The transverse-field Ising model on a 6-site fragment of the face-centred cubic lattice, at Γ = 0.5

With Pauli matrices on 6 sites, H = C − Γ Σ Xᵢ and C = Σ J ZᵢZⱼ over 10 bonds:
J = −1 on 1–2, 1–3, 1–4, 1–5, 2–4, 2–5, 2–6, 3–4, 4–5, 5–6
Bound the lowest energy E₀.

Bounds are rounded outwards (lower ones down, upper ones up), and the values g(b) are rounded down before they are summed. Errors come from the printed bounds.

C is least, −10, in 2 configurations, such as all up. So −10 − 6×0.5 = −13 ≤ E₀ ≤ −10. Give each site half of its bonds' energy, of size at most ½Σ|J|. Xᵢ anticommutes with that, so E₀ ≥ −2×√(0.5² + 1²) − 4×√(0.5² + 2²) ≥ −10.483.

No off-diagonal element is positive, so E₀ ≥ min Hψ/ψ over configurations, for any ψ > 0 (Barta). Take ψ = r^(C/2) with r = 0.51. If flipping site i raises C by 2bᵢ, then Hψ/ψ = Σ g(bᵢ) with g(b) = −b/2 − 0.5×0.51ᵇ, which is at least −2.034 at b = 4, −1.131 at 2, −0.5 at 0, −0.923 at −2, −5.391 at −4. The worst configuration at each value of C:
C | configurations | down spins of the worst | Hψ/ψ
−10 | 2 | {} | 4g(4) + 2g(2) ≥ −10.398
−6 | 4 | {3} | 2g(4) + 3g(2) + g(−2) ≥ −8.384
−2 | 20 | {1} | 4g(2) + g(0) + g(−4) ≥ −10.415
2 | 36 | {2,3} | g(2) + 3g(0) + g(−2) + g(−4) ≥ −8.945
6 | 2 | {2,3,5} | 6g(−2) ≥ −5.538
So Barta's bound is E₀ ≥ −10.415.

The eigenvector certifies −10.24978 ≤ E₀ ≤ −10.24977. It has mean X ≈ 0.17, and weight ≈ 0.95 on the 2 minima of C. Optimized Barta and Rayleigh bounds, with sizes counted after symmetry, and errors from that upper end relative to the 0.24977 that it gains below −10:
  log ψ ∝ C (1 parameter): −10.396 (59%) and −10.187 (25%)
  a weight per bond (3 parameters): −10.282 (13%) and −10.203 (19%)
  + ZᵢZⱼ at distance 2 (4 parameters): −10.269 (7.7%) and −10.235 (5.9%)
  + all ZᵢZⱼ (5 parameters): −10.262 (4.9%) and −10.237 (5.1%)
  + any function of each bᵢ (7 parameters): −10.2527 (1.2%) and −10.24929 (0.19%)
Minimizing ⟨H⟩ subject only to ⟨O†O⟩ ≥ 0 needs no enumeration. It gives −10.299 (20%; 17 moments) with O spanned by 1 and single Paulis, −10.299 (20%; 29 moments) with bond ZZ too and −10.25054 (0.31%; 100 moments, 0.1 s) with all bond strings.

The two simple lower bounds at other fields, each retuned:
Γ | anticommutation ≥ | r | Barta ≥ | E₀ ≤
0.25 | −10.13 | 0.43 | −10.13 | −10.06
1 | −11.78 | 0.62 | −11.36 | −11.00
3 | −20.75 | 0.833 | −19.95 | −19.21
10 | −60.90 | 0.9495 | −60.56 | −60.27